Building the Kantorovich potential of three dipoles on 12 sites of a honeycomb lattice

A finite lattice model has three dipoles, at most one per site. Along two unit vectors at 60°, the sites are A (4,0), B (2,1), C (3,1), D (1,2), E (3,2), F (4,2), G (1,3), H (2,3), J (0,4), K (2,4), L (0,5), M (1,5):

      A
   B C
  D   E F
   G H
  J   K
   L M

The dipolar pair energy 200/r³ is rounded to w = 200, 38, 25, 11, 7, 5, 4, 3, 2, 2 at squared distances r² = 1, 3, 4, 7, 9, 12, 13, 16, 19, 21. The mean occupations are ρ = A 0.2, B 0.2, C 0.4, D 0.2, E 0.2, F 0.4, G 0.2, H 0.2, J 0.2, K 0.4, L 0.2, M 0.2. A plan is a mixture of configurations (lists of occupied sites) with these means, and V is the least mean repulsion of any plan. No quantum state with these occupations has less.

The pair energies are
   B   C   D   E   F   G   H   J   K   L   M
A 38 200  11  38  25   7  11   3   5   2   2
B    200 200  38  11  38  25  11   7   5   4
C         38 200  38  25  38   7  11   4   5
D             25   7 200  38  38  11  11   7
E                200  38 200  11  38   7  11
F                     11  38   5  25   4   7
G                        200 200  38  38  25
H                             38 200  25  38
J                                 25 200  38
K                                     38 200
L                                        200

Given any potential u on the sites, call a configuration's repulsion minus its sum of u its net energy. If c is the lowest of the 220 net energies, averaging gives V ≥ c + Σ u_i ρ_i. Start from the Hartree potential Σ_{j≠i} w_ij ρ_j, rounded: u = A 114, B 159, C 163, D 128, E 249, F 87, G 179, H 225, J 123, K 127, L 116, M 150. The lowest is BEM, with c = 53 − 159 − 249 − 150 = −505, so V ≥ −505 + 439.4 = −65.6.

If every lowest configuration has at most k dipoles in a set S, but ρ(S) > k, raising u on S by δ gains δ(ρ(S) − k), until a fuller configuration ties. Each step scans many sets for an S with a large gain. It lists the configurations that are lowest, then one that ties with them soonest and its present net energy.
1. S = ACFK has ρ = 1.4 but gets none from BEM. AEM has 1 there, at 51 − 114 − 249 − 150 = −462, so δ = 43. Now u = (157, 159, 206, 128, 249, 130, 179, 225, 123, 170, 116, 150), c = −505, V ≥ −5.4.
2. S = F has ρ = 0.4 but gets none from AEM, BEM. CFH has 1 there, at 114 − 206 − 130 − 225 = −447, so δ = 58. Now u = (157, 159, 206, 128, 249, 188, 179, 225, 123, 170, 116, 150), c = −505, V ≥ 17.8.
3. S = DJL has ρ = 0.6 but gets none from AEM, BEM, CFH. DEM has 1 there, at 43 − 128 − 249 − 150 = −484, so δ = 21. Now u = (157, 159, 206, 149, 249, 188, 179, 225, 144, 170, 137, 150), c = −505, V ≥ 30.4.
4. S = ABDFJKL has ρ = 1.8 but gets 1 from AEM, BEM, CFH, DEM. AEJ has 2 there, at 52 − 157 − 249 − 144 = −498, so δ = 7. Now u = (164, 166, 206, 156, 249, 195, 179, 225, 151, 177, 144, 150), c = −512, V ≥ 36.
5. S = ABCDGJKLM has ρ = 2.2 but gets at most 2 from AEJ, AEM, BEM, BFH, CFH, DEM. CJK has 3 there, at 43 − 206 − 151 − 177 = −491, so δ = 21. Now u = (185, 187, 227, 177, 249, 195, 200, 225, 172, 198, 165, 171), c = −554, V ≥ 40.2.
6. S = ABDFGHJKLM has ρ = 2.4 but gets 2 from AEJ, AEM, BEM, CJK, DEM. AFG has 3 there, at 43 − 185 − 195 − 200 = −537, so δ = 17. Now u = (202, 204, 227, 194, 249, 212, 217, 242, 189, 215, 182, 188), c = −588, V ≥ 47.
7. S = CDFH has ρ = 1.2 but gets at most 1 from AEJ, AEM, AFG, AHL, BEM, BFK, CJK, DEM. BFH has 2 there, at 74 − 204 − 212 − 242 = −584, so δ = 4. Now u = (202, 204, 231, 198, 249, 216, 217, 246, 189, 215, 182, 188), c = −592, V ≥ 47.8.

The lowest configurations can now be mixed into ρ, and such a plan attains the bound:
probability | configuration | repulsion | sum of u
0.2 | AFG | 25 + 7 + 11 = 43 | 635
0.2 | BFK | 11 + 7 + 25 = 43 | 635
0.2 | CHL | 38 + 4 + 25 = 67 | 659
0.2 | CJK | 7 + 11 + 25 = 43 | 635
0.2 | DEM | 25 + 7 + 11 = 43 | 635
Hence V = 0.2·43 + 0.2·43 + 0.2·67 + 0.2·43 + 0.2·43 = 47.8, which is 171.84 below the mean field, Σ_{i<j} w_ij ρ_i ρ_j = 219.64. Relative to that 171.84, the gap was 66% initially, 17% after step 2, 6.9% after step 4 and 0.47% after step 6.